Lattice gas on the ABC-stacked kagome lattice, with a hard core, V₂, V₃ and V₃′

The infinite ABC-stacked kagome lattice has sites (3,0,0), (1,1,0), (0,1,1), repeated with periods (2,0,1), (0,2,−1) and (−2,2,1), with metric R² = x² + xy + y² + 4z². Each site has an occupation n = 0 or 1, and H = Σ V nᵢnⱼ, counting each pair once, with couplings labelled by symmetry class. No two particles may form a pair of class 1.

class | R² | example | pairs per site
1 | 3 | (3,0,0) to (1,1,0) | 2
2 | 5 | (1,1,0) to (0,1,1) | 2
3 | 8 | (−2,1,0) to (0,1,1) | 2
3′ | 8 | (0,3,0) to (0,1,1) | 1

Bound the least energy per site E₀ at each density θ from 0 to close packing, for (V₂, V₃, V₃′) = (3, 2, 1), (12, 13, 9) and (4, −1, 2).

With spatial averages θ = ⟨n⟩ and P = ⟨nᵢnⱼ⟩, the energy per site is E = 2V₂P₂ + 2V₃P₃ + V₃′P₃′. An inequality that holds in every state of a small cluster can be averaged over all the cluster's symmetry images. That makes it a linear constraint on these moments in any configuration, periodic or not. Below, a, b, c, … are the values on a cluster's sites, in order, and brackets give the classes of their pairs. Coexisting domains of two structures attain the chord between their points (θ, E). Kanamori's method proves a chord to be E₀ by writing E minus the chord as a sum of nonnegative terms.

For (3, 2, 1), E = 6P₂ + 4P₃ + P₃′. A search of periodic cells suggests these structures, with moments (θ, P₂, P₃, P₃′):
I: the empty lattice; (0, 0, 0, 0); E = 0
II: particles only at (1,0,2), with periods (2,2,0), (−2,4,0), (0,2,2) (6-site cell, space group C2/m); (1/6, 0, 0, 0); E = 0
III: particles only at (1,−2,0), (1,1,0), (−1,3,1), (1,0,2), (0,3,3), (0,1,4), with periods (0,4,−2), (−4,4,2), (6,0,0) (24-site cell, space group C2/c); (1/4, 0, 0, 1/6); E = 1/6
IV: particles only where x + 2z ≡ 1 mod 4 (6-site cell, space group C2/c); (1/3, 0, 1/6, 1/3); E = 1

Chord I–II is exact, as E = 6P₂ + 4P₃ + P₃′ ≥ 0.
On the octahedron a (1,1,0), b (−1,2,0), c (0,3,0), d (0,1,1), e (1,2,1), f (−1,3,1) [ab, ac, bc, de, df, ef excluded; ad, ae, bd, bf, ce, cf in class 2; af, be, cd in 3′], the integer N = a+b+c+d+e+f has ⟨N⟩ = 6θ and ⟨N²⟩ = 6θ + 12P₂ + 6P₃′, so (N−1)(N−2) ≥ 0 gives L₁ = 1 − 6θ + 6P₂ + 3P₃′ ≥ 0.
Chord II–III is exact, as E − (2θ − 1/3) = (1/3)L₁ + 4P₂ + 4P₃ ≥ 0.
On the rectangle a (2,−1,0), b (1,1,0), c (1,−1,1), d (0,1,1) [ab, cd excluded; ac, bd in 2; ad, bc in 3], N = a+b+c+d has ⟨N⟩ = 4θ and ⟨N²⟩ = 4θ + 4P₂ + 4P₃, so (N−1)(N−2) ≥ 0 gives L₂ = 1 − 4θ + 2P₂ + 2P₃ ≥ 0.
Chord III–IV is exact, as E − (10θ − 7/3) = (1/3)L₁ + 2L₂ ≥ 0.
On (2,−1,0), (3,0,0), (1,1,0) [all pairs excluded], only one particle fits, so L₃ = 1 − 3θ ≥ 0.
Also 1/3 − θ = (1/3)L₃, so IV is close-packed.

So at chemical potential μ the ground state has θ = 1/6 for 0 < μ < 2 and θ = 1/4 for 2 < μ < 10. A linear program at fixed θ also bounds E₀, starting from the range that the one-site moment leaves each term alone (Fréchet's inequalities). The table gives its bound at the θ of II, III and IV as larger clusters are admitted, and the worst gap there, relative to |E| = 1 of IV.

θ | 1/6 | 1/4 | 1/3 | gap
each term alone (Fréchet) | 0 | 0 | 0 | 100%
plus L on ≤ 3 sites | 0 | 0 | 0 | 100%
plus L on ≤ 4 sites | 0 | 0 | 2/3 | 33%
plus L on ≤ 6 sites | 0 | 1/6 | 1 | 0

For (12, 13, 9), E = 24P₂ + 26P₃ + 9P₃′. The candidates are:
I: θ = 0, E = 0
II: θ = 1/6, E = 0
III: θ = 1/4, E = 3/2
V: particles only at (0,1,1), (1,0,2), with periods (2,2,0), (−2,4,0), (0,2,2) (6-site cell, space group C2/c); (1/3, 1/6, 0, 0); E = 4

Chord I–II is exact, as E = 24P₂ + 26P₃ + 9P₃′ ≥ 0.
Chord II–III is exact, as E − (18θ − 3) = 3L₁ + 6P₂ + 26P₃ ≥ 0.
Chord III–V is exact, as E − (30θ − 6) = 3L₁ + 3L₂ + 20P₃ ≥ 0.
So θ = 1/6 for 0 < μ < 18 and θ = 1/4 for 18 < μ < 30. At θ = 1/3 the linear program's bound, with Fréchet's inequalities always kept, drops from 4 to 3 without L₂. No other single L matters there.

For (4, −1, 2), E = 8P₂ − 2P₃ + 2P₃′. The candidates are:
I: θ = 0, E = 0
VI: particles only where x + 2z ≡ 0 mod 4 (6-site cell, space group C2/m); (1/6, 0, 1/6, 0); E = −1/3
VII: particles only where y ≡ 0 mod 2 (3-site cell, space group C2/m); (1/3, 0, 1/3, 1/3); E = 0

On (−2,1,0), (0,1,1) [in class 3], L₄ = ⟨b(1−a)⟩ = θ − P₃ ≥ 0.
Chord I–VI is exact, as E + 2θ = 2L₄ + 8P₂ + 2P₃′ ≥ 0.
Chord VI–VII is exact, as E − (2θ − 2/3) = (2/3)L₁ + 2L₄ + 4P₂ ≥ 0.
So θ = 1/6 for −2 < μ < 2.

The searches whose results were kept took 0.04 s, with candidate clusters and inequalities already listed.